A quantum Hall bilayer at total filling 2/3 of graphene's N = 1 Landau level, with bare Coulomb repulsion

Spin-polarized electrons, half in each of two infinite planes, are confined to graphene's N = 1 Landau level, at total filling ν = 2/3, with no tunnelling. Lengths are in magnetic lengths ℓ, and energies in e²/ℓ. The pair potential is v(r) = 1/r, with transform v̂(k) = 2π/k. The level's form factor is F = 1 − (1/4)x, with x = k². Between the layers it is v_o = v(√(r² + d²)), for separations d = 0.2, 0.6 and 3. We bound ε, the least interaction energy per particle less the uniform mean field, in this projected model.

Bounds are rounded outwards: lower ones and their terms down, and upper ones (the trial states' energies) up. Gaps and percentages come from the printed numbers.

A particle has on average aₘ ≥ 0 partners of relative angular momentum m in its own layer, and bₘ ≥ 0 in the other. The guiding centres Rⱼ have three nonnegative structure factors s = ⟨|Σⱼσⱼ exp(ik·Rⱼ)|²⟩/N, averaged over angles. In s₊, σ = 1 and the mean density's peak is removed; in s₋, σ = ±1 by layer; and in sₓ, σ flips the layer. With [f] = ∫s f exp(−x/2) dx, x = k² and Laguerre's Lₘ(x),

aₘ = 2/3 − 2(−1)ᵐ + ([Lₘ]₊ + [Lₘ]₋)/2, bₘ = 2/3 + ([Lₘ]₊ − [Lₘ]₋)/2, [Lₘ]ₓ = (−1)ᵐ(2 − bₘ).

The last relation holds because swapping a pair's labels is, by the statistics, swapping its positions. Likewise aₘ = 0 for even m. With U_± = F²(v̂ ± v̂_o)/(8π), ε = ε₀ + ([U₊]₊ + [U₋]₋)/2, where ε₀ = −½∫(U₊ + U₋) exp(−x/2) dx = −0.4309, rounded down. Since s ≥ 0, any W ≤ U has [W] ≤ [U], and any Y ≥ 0 has [Y] ≥ 0. A certificate is a W whose moment the constraints bound from below. Interval arithmetic proves each inequality for all x > 0.

d = 0.2.
W₊ = 0.028L₀ + 0.01135L₁ + 0.00555L₂ + 0.0001L₃ = 0.045 − 0.02275x + 0.00585x²/2 − 0.0001x³/6 ≤ U₊
W₋ = 0.0278L₀ + 0.01145L₁ + 0.00545L₂ + 0.0003L₃ = 0.045 − 0.02325x + 0.00635x²/2 − 0.0003x³/6 ≤ U₋
Y = 0.0003L₀ − 0.0001L₁ + 0.0001L₂ − 0.0002L₃ = 0.0001 + 0.0005x − 0.0005x²/2 + 0.0002x³/6 ≥ 0

x | 0.5 | 1 | 2.2 | 4 | 7 | 10.8 | 15
U₊ | 0.5057 | 0.2558 | 0.0595 | 0 | 0.0845 | 0.3338 | 0.7131
W₊ | 0.0344 | 0.0252 | 0.0089 | −0.0003 | 0.0234 | 0.1195 | 0.3056
U₋ | 0.0357 | 0.0255 | 0.0088 | 0 | 0.0218 | 0.1059 | 0.2632
W₋ | 0.0342 | 0.0249 | 0.0087 | −0.0004 | 0.0207 | 0.1012 | 0.2419
Y | 0.0003 | 0.0004 | 0.0003 | 0.0002 | 0.0028 | 0.0183 | 0.0639

So [W₊]₊ + [W₋]₋ − [Y]ₓ = 0.0858 − 0.09ν + 0.0005b₀ + 0.0228a₁ + 0.0002b₂ + 0.0004a₃, and ε ≥ −0.4309 + 0.0129 = −0.4180.

d = 0.6.
W₊ = 0.06735L₀ + 0.02785L₁ + 0.01325L₂ + 0.0011L₃ = 0.10955 − 0.05765x + 0.01655x²/2 − 0.0011x³/6 ≤ U₊
W₋ = 0.06575L₀ + 0.02795L₁ + 0.01245L₂ + 0.0012L₃ = 0.10735 − 0.05645x + 0.01605x²/2 − 0.0012x³/6 ≤ U₋
Y = 0.0002L₀ − 0.0001L₁ + 0.0001L₂ − 0.0001L₃ = 0.0001 + 0.0002x − 0.0002x²/2 + 0.0001x³/6 ≥ 0

x | 0.5 | 1 | 2.2 | 4 | 7 | 10.8 | 15
U₊ | 0.4478 | 0.2178 | 0.0481 | 0 | 0.0640 | 0.2505 | 0.5359
W₊ | 0.0828 | 0.0600 | 0.0208 | −0.0004 | 0.0486 | 0.2212 | 0.4879
U₋ | 0.0936 | 0.0634 | 0.0201 | 0 | 0.0423 | 0.1892 | 0.4404
W₋ | 0.0811 | 0.0587 | 0.0199 | −0.0029 | 0.0368 | 0.1818 | 0.3912
Y | 0.0002 | 0.0002 | 0.0002 | 0.0004 | 0.0023 | 0.0116 | 0.0369

So [W₊]₊ + [W₋]₋ − [Y]ₓ = 0.2004 − 0.2191ν + 0.0018b₀ + 0.0558a₁ + 0.0009b₂ + 0.0023a₃, and ε ≥ −0.4309 + 0.0271 = −0.4038.

d = 3.
W₊ = 0.11025L₀ + 0.0474L₁ + 0.0201L₂ + 0.00285L₃ = 0.1806 − 0.09615x + 0.02865x²/2 − 0.00285x³/6 ≤ U₊
W₋ = 0.10995L₀ + 0.0474L₁ + 0.0201L₂ + 0.00285L₃ = 0.1803 − 0.09615x + 0.02865x²/2 − 0.00285x³/6 ≤ U₋

x | 0.5 | 1 | 2.5 | 2.6 | 4 | 7 | 9.5 | 15
U₊ | 0.3031 | 0.1476 | 0.0224 | 0.0191 | 0 | 0.0532 | 0.1534 | 0.4882
W₊ | 0.1360 | 0.0983 | 0.0223 | 0.0191 | −0.0052 | 0.0466 | 0.1528 | 0.3584
U₋ | 0.2382 | 0.1336 | 0.0220 | 0.0188 | 0 | 0.0531 | 0.1533 | 0.4882
W₋ | 0.1357 | 0.0980 | 0.0220 | 0.0188 | −0.0055 | 0.0463 | 0.1525 | 0.3581

So [W₊]₊ + [W₋]₋ = 0.3198 − 0.3612ν + 0.0003b₀ + 0.0948a₁ + 0.0057a₃, and ε ≥ −0.4309 + 0.0395 = −0.3914.

Upper bounds come from Hartree–Fock states. In a coherent one every electron is in the layers' even superposition, and in a staggered one each layer has its own shifted copy of the pattern.

State | d = 0.2 | d = 0.6 | d = 3
coherent uniform occupation | −0.272 | −0.249 | −0.190
coherent stripes | −0.355 (period 4.4) | −0.327 (period 4.4) | −0.253 (period 4.4)
coherent triangular Wigner crystal | −0.370 (of holes) | −0.341 (of holes) | −0.263 (of holes)
coherent triangular crystal of 2-particle bubbles | −0.349 (of holes) | −0.324 (of holes) | −0.251 (of holes)
coherent triangular crystal of 3-particle bubbles | −0.326 (of holes) | −0.303 (of holes) | −0.237 (of holes)
staggered stripes | −0.346 (period 7.9) | −0.323 (period 5.4) | −0.314 (period 4.3)
staggered triangular Wigner crystal | −0.349 | −0.348 | −0.346
staggered square Wigner crystal | −0.352 | −0.348 | −0.342
staggered square crystal of 2-particle bubbles | −0.348 | −0.330 | −0.300

Optimized lower bounds follow, first from the pair constraints up to a given m, and last with one group of them left out.

Constraints | d = 0.2 | d = 0.6 | d = 3 | Time
s ≥ 0 alone | −0.431 | −0.431 | −0.431 | –
m ≤ 1 | −0.427 | −0.422 | −0.419 | 0.1 s
m ≤ 3 | −0.418 | −0.403 | −0.392 | 0.2 s
m ≤ 5 | −0.418 | −0.403 | −0.392 | 0.2 s
m ≤ 7 | −0.417 | −0.401 | −0.392 | 0.2 s
m ≤ 11 | −0.417 | −0.401 | −0.390 | 0.4 s
m ≤ 15 | −0.417 | −0.401 | −0.390 | 0.5 s
m ≤ 19 | −0.417 | −0.401 | −0.390 | 0.7 s
m ≤ 19 without the statistics' zeros | −0.417 | −0.402 | −0.391 | –
m ≤ 18 without aₘ ≥ 0 | −0.429 | −0.427 | −0.425 | –
m ≤ 19 without bₘ ≥ 0 | −0.418 | −0.403 | −0.390 | –
m ≤ 19 without sₓ ≥ 0 | −0.417 | −0.401 | −0.390 | –

With gaps relative to the best trial energy:
At d = 0.2, −0.417 ≤ ε ≤ −0.370 (13%).
At d = 0.6, −0.401 ≤ ε ≤ −0.348 (15%).
At d = 3, −0.390 ≤ ε ≤ −0.346 (13%).

The first amplitudes at the relaxations' optima are uncertified, and 0 means under 0.0005.

m | 0 | 1 | 2 | 3 | 4 | 5 | 6 | 7
pseudopotential Vₘ in a layer | 0.706 | 0.492 | 0.376 | 0.293 | 0.252 | 0.225 | 0.205 | 0.189
d = 0.2, Vₘ across | 0.648 | 0.467 | 0.363 | 0.292 | 0.251 | 0.224 | 0.205 | 0.189
d = 0.2, aₘ | 0 | 0 | 0 | 1.68 | 0 | 1.79 | 0 | 0.01
d = 0.2, bₘ | 0 | 1.34 | 0 | 3.12 | 0.35 | 0 | 0 | 0
d = 0.6, Vₘ across | 0.552 | 0.421 | 0.340 | 0.284 | 0.247 | 0.222 | 0.203 | 0.188
d = 0.6, aₘ | 0 | 0 | 0 | 0.88 | 0 | 3.70 | 0 | 0.76
d = 0.6, bₘ | 0 | 1.49 | 0.16 | 2.82 | 0 | 0 | 0 | 0
d = 3, Vₘ across | 0.269 | 0.243 | 0.222 | 0.205 | 0.191 | 0.180 | 0.170 | 0.161
d = 3, aₘ | 0 | 0 | 0 | 0.38 | 0 | 4.96 | 0 | 0.88
d = 3, bₘ | 0 | 1.21 | 2.28 | 0 | 0 | 0.11 | 0.14 | 0.04